Bound states of a network with five attractive vertices and four leads

The wires are AB, BC, EG, EH, FI, HK, JK of length 1; BE, CD, DF, HJ of length 2. Half-infinite leads start at B, D, E and F. A continuous ψ has the energy ∫ψ′² + Σαψ(vertex)², with α = −1 at B, C, D, J and K; α = 0 at A, E, F, H and I; α = 2 at G. Count the levels λ = −κ² below the continuum, and bound them.

Bounds on λ and κ are rounded outwards (lower ones down, upper ones up), and for the supersolution κ coth κℓ is rounded down and κ/sinh κℓ up. Percentages and factors come from the printed bounds, and are rounded up.

For given vertex values, named after the vertices, the least energy is approached with ψ linear on the wires and nearly constant on the leads:

A² + 3B²/2 + C²/2 + 5E²/2 + 3F²/2 + 3G² + 5H²/2 + I² + J²/2 + K² − 2AB − 2BC − BE − CD − DF − 2EG − 2EH − 2FI − HJ − 2HK − 2JK
= (A − B)² + 3(G − E/3)² + (I − F)² + (1/2)(F − D)² − (1/2)(D + C)² + (C − B)² − (1/2)(B + E)² + (8/3)(E − 3H/8)² + (17/8)(H − 4J/17 − 8K/17)² + (13/34)(J − 42K/13)² − (45/13)K².

With three negative squares, there are exactly three negative levels.

Cutting every wire at its midpoint lowers all levels, and forcing ψ = 0 at a vertex's neighbours raises the lowest. Either way, each attractive vertex is left at the centre of a star, whose κ solves one equation.

vertex | cut star | pinned star
B | κ[1 + 2 tanh(κ/2) + tanh(κ)] = 1, κ ≤ 0.509 | unbound: Σ1/ℓ = 5/2 ≥ 1
C, J | κ[tanh(κ/2) + tanh(κ)] = 1, κ ≤ 0.888 | unbound: Σ1/ℓ = 3/2 ≥ 1
D | κ[1 + 2 tanh(κ)] = 1, κ ≤ 0.514 | unbound: Σ1/ℓ = 1 ≥ 1
K | κ[2 tanh(κ/2)] = 1, κ ≤ 1.044 | unbound: Σ1/ℓ = 2 ≥ 1

So λ₁ ≥ −1.09. No pinned star binds, though the network does.

For given vertex values, the least energy plus κ²∫ψ² is a quadratic form. Its matrix Q has the diagonal α + κ×(leads) + Σκ coth κℓ and the off-diagonals −κ/sinh κℓ. At κ = 0.76, (κ coth κℓ, κ/sinh κℓ) is (1.185, 0.910) for ℓ = 1; (0.836, 0.350) for ℓ = 2. Rounded down and applied to (2, 2, 3, 1, 3, 1, 1, 9, 1, 21, 20), Q gives

A: 1.185×2 − 0.910×2 = 0.55
B: 2.966×2 − 0.910×(2 + 3) − 0.350×3 = 0.332
C: 1.021×3 − 0.910×2 − 0.350×1 = 0.893
D: 1.432×1 − 0.350×(3 + 1) = 0.032
E: 3.966×3 − 0.350×2 − 0.910×(1 + 9) = 2.098
F: 2.781×1 − 0.350×1 − 0.910×1 = 1.521
G: 3.185×1 − 0.910×3 = 0.455
H: 3.206×9 − 0.910×(3 + 20) − 0.350×21 = 0.574
I: 1.185×1 − 0.910×1 = 0.275
J: 1.021×21 − 0.350×9 − 0.910×20 = 0.091
K: 1.370×20 − 0.910×(9 + 21) = 0.1

Such a positive vector with no negative row (a supersolution) makes Q positive semidefinite, so λ₁ ≥ −0.5776. In general Q has one negative pivot for each level below −κ². Take the pivots from A to K.

At κ = 0.749 they are 1.18, 2.23, 0.635, 1.21, 3.84, 2.65, 2.96, 2.96, 0.867, 0.966, 6.7×10⁻⁵, and at 0.748 the negative one is K's −0.0036, so −0.5611 ≤ λ₁ ≤ −0.5595.
At κ = 0.552 they are 1.10, 1.62, 0.229, 0.189, 2.08, 1.01, 2.48, 2.11, 0.020, 0.228, −23.8, and at 0.551 the negative ones are I's −0.31 and K's −0.16, so −0.3048 ≤ λ₂ ≤ −0.3036.
At κ = 0.14 they are 1.01, 0.679, −0.944, 0.424, 2.53, 1.01, 2.58, 2.03, −0.010, 0.635, 0.565, and at 0.139 the negative ones are C's −0.95, I's −0.016 and K's −0.47, so −0.01960 ≤ λ₃ ≤ −0.01932.

Against those upper bounds, κ² of the deepest cut stars overstates the binding energies by at most 95%, a factor of 2.6 and a factor of 41, and the supersolution, with κ set just above the numerical ground state's, overstates the first by at most 3.3%.

With R the inverse of the zero-energy form's matrix, changing one α by −1/Rᵥᵥ makes that form singular, and a level passes through zero.

vertex | α | Rᵥᵥ | the count becomes
A | 0 | −3/5 | 2 for α ≥ 5/3
B | −1 | −8/5 | 2 for α ≥ −3/8 ≈ −0.375
C | −1 | −3/5 | 2 for α ≥ 2/3
D | −1 | −13/5 | 2 for α ≥ −8/13 ≈ −0.615
E | 0 | 2/5 | 4 for α < −5/2
F | 0 | −3/5 | 2 for α ≥ 5/3
G | 2 | 17/45 | 4 for α < −11/17 ≈ −0.647
H | 0 | 8/45 | 4 for α < −45/8 ≈ −5.63
I | 0 | 2/5 | 4 for α < −5/2
J | −1 | −2/5 | 2 for α ≥ 3/2
K | −1 | −13/45 | 2 for α ≥ 32/13 ≈ 2.46